48 particles with the Gaussian core exp(−4r²) in a periodic 3D cell

48 identical classical particles lie in a periodic cell of volume 48, which is the primitive cell of a bcc lattice. They and their images interact by v(r) = exp(−4r²). Enclose e₀, the least value of the energy per particle e.

Bounds are rounded outwards (lower ones down, upper ones up). Gaps come from the printed bounds.

The edges are 3.965, 3.965, 3.965, and the wave exp(2πik·x) with indices (n₁ n₂ n₃) has k² = q/10.483, where q = n₁² + n₂² + n₃² + n₁n₂ + n₁n₃ + n₂n₃. Take Ewald's split v = s + w with s = v and w = 0, as this Gaussian is narrow, and let a hat denote the Fourier transform. Then e = b + ½ Σ s(r) + ½ Σ m ŵ(k). The first sum is over a particle's partners and images, averaged over particles, and the second over k ≠ 0, with m = |Σ exp(2πik·x)|²/2304. The constant is b = [ŵ(0) − w(0)]/2 = 0. Both sums are nonnegative, so e₀ ≥ 0.

A Bravais lattice fits if its reciprocal basis has integer indices with determinant ±48. The best found are:
basis | q | first three r (partners) | ½ Σ s | e, at most
(2 0 −4) (2 −4 0) (3 2 −2) | 12, 12, 13 | 1.079 (2), 1.129 (8), 1.145 (2) | 0.0394 | 0.0394
(4 −2 0) (1 0 3) (3 2 −3) | 12, 13, 13 | 1.045 (4), 1.145 (4), 1.236 (4) | 0.04132 | 0.0414
(4 −2 −2) (2 2 −4) (1 0 3) | 12, 12, 13 | 0.991 (2), 1.092 (2), 1.129 (2) | 0.0437 | 0.0437
(1 2 1) (4 −2 0) (0 2 −4) | 11, 12, 12 | 1.027 (4), 1.079 (2), 1.266 (4) | 0.04502 | 0.0451
None of 304 numerical descents beats the first.

Following Delsarte and Yudin, move a function g(x) = Σ g_k cos(2πk·x)/48 from the first sum to the second. Both stay nonnegative if g lies below s summed over images and g_k ≥ −ŵ(k), and the bound rises by [g₀ − g(0)]/2. Linear programs find g, and Taylor bounds on boxes prove the inequality. Gaps are relative to the 0.0394 between b and the upper bound. The relaxed (dual) optimum can give an unused wave an impossible m ≤ −0.002, and the first with k² < 5.5 is named.
q up to | waves | lower bound | gap | violated | seconds
3 | 42 | 0.0033 | 92% | m(2 0 0) = −0.30 | 0.1
7 | 134 | 0.0294 | 25% | m(2 2 −2) = −0.28 | 0.3
12 | 248 | 0.0357 | 9.4% | m(3 2 −2) = −0.018 | 0.5
25 | 766 | 0.0365 | 7.4% | m(5 1 −1) = −0.079 | 3.2
38 | 1432 | 0.0370 | 6.1% | m(8 −2 −2) = −0.023 | 7.5
51 | 2170 | 0.0370 | 6.1% | m(6 4 −4) = −0.030 | 13
So 0.0370 ≤ e₀ ≤ 0.0394.

Some waves of the best certificate, with m averaged over those related by symmetry (uncertified; 0 means zero within the solvers' tolerance):
indices | number | q | k | g_k | m, relaxed | m, trial
(1 0 0) | 12 | 1 | 0.309 | 0.191 | 0 | 0
(1 1 −1) | 6 | 2 | 0.437 | 0.135 | 0 | 0
(2 0 −1) | 24 | 3 | 0.535 | 0.0946 | 0 | 0
(2 1 −1) | 24 | 5 | 0.691 | 0.0432 | 0 | 0
(3 −1 −1) | 8 | 6 | 0.757 | 0.0274 | 0 | 0
(3 0 −1) | 48 | 7 | 0.817 | 0.0173 | 0 | 0
(2 2 −2) | 6 | 8 | 0.874 | 0.0101 | 0 | 0
(3 0 0) | 12 | 9 | 0.927 | 0.00523 | 0 | 0
(3 1 −2) | 24 | 9 | 0.927 | 0.00568 | 0 | 0
(3 1 −1) | 24 | 10 | 0.977 | 0.0025 | 0 | 0
(4 −1 −1) | 24 | 11 | 1.024 | 0.0011 | 0 | 0
(4 0 −2) | 24 | 12 | 1.070 | 0 | 0.0061 | 0.17
(3 2 −2) | 24 | 13 | 1.114 | 0 | 0.046 | 0.17
(4 0 −1) | 48 | 13 | 1.114 | 0 | 0.15 | 0
(4 1 −2) | 48 | 15 | 1.196 | 0 | 0.095 | 0
(4 0 0) | 12 | 16 | 1.235 | 0 | 0.015 | 0.17
(4 1 −1) | 24 | 17 | 1.273 | 0.00027 | 0 | 0
(5 −1 −2) | 24 | 17 | 1.273 | 0 | 0.013 | 0.17
(3 3 −3) | 6 | 18 | 1.310 | 9.9×10⁻⁵ | 0 | 0
(5 −1 −1) | 24 | 18 | 1.310 | 0 | 0.018 | 0
Over all waves, and from unrounded values, the trial's ½ Σ (ŵ + g_k) m is 1% of the gap, and its pairs' s − g is the rest.

The infinite fcc crystal has e = 0.0390. That lies within the enclosure, so no frustration is proved.